A ring of 17 squares around 1/3 of a flux quantum

· A · · · ·
· B C D · ·
E F G H · ·
I ○ ○ J K L
M N O P Q ·

A flux f = 1/3 threads the hole ○, and the lettered unit squares are field-free, with Neumann walls. Bound the lowest eigenvalue λ₁ of the continuum magnetic Laplacian.

Bounds, including those on the difference between two levels, are rounded outwards (lower ones down, upper ones up). Gaps and that difference come from the printed bounds.

For an upper bound, let ψ have constant modulus, and let its phase change only across the strips from the hole to the outside: I, N and O of length 1; CG of length 2; ABF and JKL of length 3. They add like resistors, to Σ1/length = 25/6, so λ₁ ≤ (2π/3)²/(17×25/6) ≤ 0.0620.

From below, split ψ into its means on the squares and a remainder, which costs at least π². That gives 1/λ₁ ≤ 1/a + 1/π², where a is the lowest level of the squares' graph Laplacian, with the phase 2π/3 on MN. Less 0.0265, that matrix has these Gaussian pivots:

square | neighbours | diagonal | pivot
A | B | 0.9735 | 0.974
B | A C F | 2.9735 | 1.946
C | B D G | 2.9735 | 2.460
D | C H | 1.9735 | 1.567
E | F I | 1.9735 | 1.974
F | B E G | 2.9735 | 1.818
G | C F H | 2.9735 | 1.584
H | D G J | 2.9735 | 1.171
I | E M | 1.9735 | 1.150
J | H K P | 2.9735 | 2.047
K | J L Q | 2.9735 | 2.485
L | K | 0.9735 | 0.571
M | I N | 1.9735 | 1.063
N | M O | 1.9735 | 1.033
O | N P | 1.9735 | 1.005
P | J O Q | 2.9735 | 1.405
Q | K P | 1.9735 | 0.00092

All 17 are positive, so a > 0.0265 and λ₁ ≥ 0.0264. On Crouzeix–Raviart triangles of diameter h:

h | edges | Liu's bound | linear Ritz | gap/Ritz | time
1 | 116 | 0.0294 | 0.0370 | 21% | 10 ms
1/2 | 436 | 0.0313 | 0.0344 | 9.0% | 20 ms
1/4 | 1688 | 0.0321 | 0.0334 | 3.9% | 40 ms
1/8 | 6640 | 0.03253 | 0.03301 | 1.5% | 0.2 s

Given Liu's bound on a higher level, Lehmann–Goerisch with quartic elements encloses two.

f | graph bound | given | λ₁ | λ₂ | strips' bound
1/10 | 0.00253 | λ₃ ≥ 0.351 | 0.003148 to 0.003149 | 0.2306 to 0.2307 | 6π²/10625 ≤ 0.00558
1/5 | 0.00998 | λ₃ ≥ 0.376 | 0.01240 to 0.01241 | 0.1976 to 0.1978 | 24π²/10625 ≤ 0.0223
3/10 | 0.0217 | λ₃ ≥ 0.399 | 0.02701 to 0.02702 | 0.1621 to 0.1622 | 54π²/10625 ≤ 0.0502
1/3 | 0.0264 | λ₃ ≥ 0.405 | 0.03276 to 0.03277 | 0.1509 to 0.1510 | 8π²/1275 ≤ 0.0620
2/5 | 0.0359 | λ₃ ≥ 0.415 | 0.04451 to 0.04452 | 0.1310 to 0.1311 | 96π²/10625 ≤ 0.0892
9/20 | 0.0420 | λ₃ ≥ 0.419 | 0.05184 to 0.05186 | 0.1202 to 0.1203 | 243π²/21250 ≤ 0.113
1/2 | 0.0445 | λ₃ ≥ 0.42 | 0.05492 to 0.05493 | 0.1159 to 0.1160 | 6π²/425 ≤ 0.140

At f = 1/2 they avoid crossing by 0.0609 to 0.0611, and the lower quartic state has these probabilities, in percent and uncertified:

  · 8.7   ·   ·   ·   ·
  · 7.7 8.4 8.8   ·   ·
3.7 6.1 7.8 8.3   ·   ·
1.3   ○   ○ 7.1 7.9 8.6
0.1 0.4 2.4 5.5 7.2   ·